A moment hierarchy for spins 1 on a ring of 6 with a dangling site on each vertex

All 12 sites have spin s = 1. H = Σ J Sᵢ·Sⱼ over 12 bonds:
J = 1 on 1–2, 1–6, 1–7, 2–3, 2–8, 3–4, 3–9, 4–5, 4–10, 5–6, 5–11, 6–12
It has 531,441 states and 12 site symmetries. Enclose its ground-state energy E₀.

Bounds are rounded outwards (lower ones down, upper ones up). Gaps and percentages come from the printed bounds.

Luttinger–Tisza. As a matrix, J + diag(μ) ⪰ 0 for μ = 3 on {1…6} and 1 on {7…12}. Then H + ½Σ μSᵢ² is a sum of squares, and E₀ ≥ −½Σ μ s(s+1) = −½(6×3×2 + 6×1×2) ≥ −24.000. With s² instead, unentangled states have ⟨H⟩ ≥ −12.000.

Or split H into solvable pieces and their symmetry images, and add up the minima. S(A) sums the spins on the sites A:
  0.5 S₁·S(2,7) ≥ −0.5×1×(2 + 1) = −1.5 [12 images]
Pairs in several pieces get their full J: 2×0.5 = 1 on 1–2, 1–7 (and pairs equivalent by symmetry). So E₀ ≥ −12×1.5 = −18. Luttinger–Tisza's optimum would make 0.5 S₁·S(2,7) ≈ −2.00, below its minimum.

From above, couple spins of sizes a and b to c (a ⊗ b → c), step by step. In a coupled state Sᵢ acts as gᵢS(A) (projection theorem), with g = 1 at first. Joining A to B adds the energy K times the product S(A)·S(B), where K = Σ J gᵢgⱼ over the bonds between them:
  Align S(2,6,7) to 3: g = 1/3.
  Align S(3,5,10) to 3: g = 1/3.
  Align S(8,12) to 2: g = 1/2.
  Align S(9,11) to 2: g = 1/2.
  S(3,5,10) with S₄, 3 ⊗ 1 → 2: product (6 − 12 − 2)/2 = −4, K = 3×1×(1/3) = 1, energy −4; g scales by (12 − 4)/6 = 4/3 and −1/3.
  S(3,4,5,10) with S(8,12), 2 ⊗ 2 → 4: product (20 − 6 − 6)/2 = 4, K = 0, energy 0; g scales by 1/2 and 1/2.
  S₁ with S(2,6,7), 1 ⊗ 3 → 2: product (6 − 2 − 12)/2 = −4, K = 3×1×(1/3) = 1, energy −4; g scales by (2 − 4)/6 = −1/3 and 4/3.
  S(3,4,5,8,10,12) with S(9,11), 4 ⊗ 2 → 2: product (6 − 20 − 6)/2 = −10, K = 2×1×(2/9)×(1/2) = 2/9, energy −20/9; g scales by (20 − 10)/6 = 5/3 and −2/3.
  S(1,2,6,7) with S(3,4,5,8…12), 2 ⊗ 2 → 0: product (0 − 6 − 6)/2 = −6, K = 2×1×(10/27)×(4/9) + 2×1×(5/12)×(4/9) = 170/243, energy −340/81.
So E₀ ≤ −2×4 − 20/9 − 340/81 = −1168/81, with S = 0.

Matrix-product states of spin 0 keeping 10, 30 and 100 multiplets (0.8 s) certify E₀ ≤ −15.798, −15.813 and −15.813. From below, minimize ⟨H⟩ over moments that obey ⟨O†O⟩ ≥ 0 for O in a growing span of operators, and two commutator conditions that any ground state meets. Quadratics are Sᵢ·Sⱼ, Sᵢ×Sⱼ and the symmetric traceless tensors SᵢᵃSⱼᵇ (also with i = j). Gaps are relative to the best trial energy, −15.813:
  the identity and the 12 spins, which is Luttinger–Tisza with the best μ (10 moments, <0.1 s): E₀ ≥ −24.000, gap 52%
  + quadratics on the 12 bonds (54 moments, <0.1 s): E₀ ≥ −16.271, gap 2.9%
  + quadratics on 30 pairs within distance 2 (131 moments, 0.1 s): E₀ ≥ −16.008, gap 1.2%
  + quadratics on all 66 pairs (232 moments, 0.3 s): E₀ ≥ −15.945, gap 0.83%
  + ⟨[H, Sᵢ·Sⱼ×Sₖ]⟩ = 0 (232 moments, 0.2 s): E₀ ≥ −15.944, gap 0.83%
  + ⟨[O†, [H, O]]⟩ ≥ 0 (232 moments, 0.8 s): E₀ ≥ −15.923, gap 0.70%
  + Sᵢ(Sⱼ·Sₖ) and Sᵢ·Sⱼ×Sₖ on connected sites (457 moments, 0.7 s): E₀ ≥ −15.844, gap 0.20%
So −1.3204 ≤ E₀/12 ≤ −1.3177. Entanglement gains at least −12 + 15.813 = 3.813, and the enclosure's width, 0.031, is 0.81% of that.

The quadratics gain 8.055 in reaching −15.945. That bound falls to −16.418 (6% of the gain lost) without Sᵢ·Sⱼ, falls to −18.758 (35% of the gain lost) without Sᵢ×Sⱼ and barely changes without the tensors.

Uncertified mean ⟨Sᵢ·Sⱼ⟩ in the last relaxation (trial state in brackets), for 60 of the 66 pairs:
  distance 1: −1.071 (−1.071) on 6 pairs like 1–2, −1.569 (−1.564) on 6 pairs like 1–7
  distance 2: 0.693 (0.693) on 6 pairs like 1–3, 0.875 (0.875) on 12 pairs like 1–8
  distance 3: −0.639 (−0.637) on 3 pairs like 1–4, −0.728 (−0.734) on 12 pairs like 1–9, −1.049 (−1.044) on 6 pairs like 7–8
  distance 4: 0.671 (0.677) on 6 pairs like 1–10
  distance 5: −0.774 (−0.792) on 3 pairs like 7–10
The pieces' gap of 14% arises as the trial state's unrounded correlations give 0.5 S₁·S(2,7) ≈ −1.32 against −1.5.

With ⟨H⟩ at most the trial energy, quadratics and commutators certify that in any ground state ⟨Sᵢ·Sⱼ⟩, averaged over the 6 pairs like 1–2, is in [−1.124, −0.995], out of [−2, 1]. Likewise S(S+1) ≤ 1.7, so the total spin is 0. As no loop is frustrated, Lieb–Mattis agrees.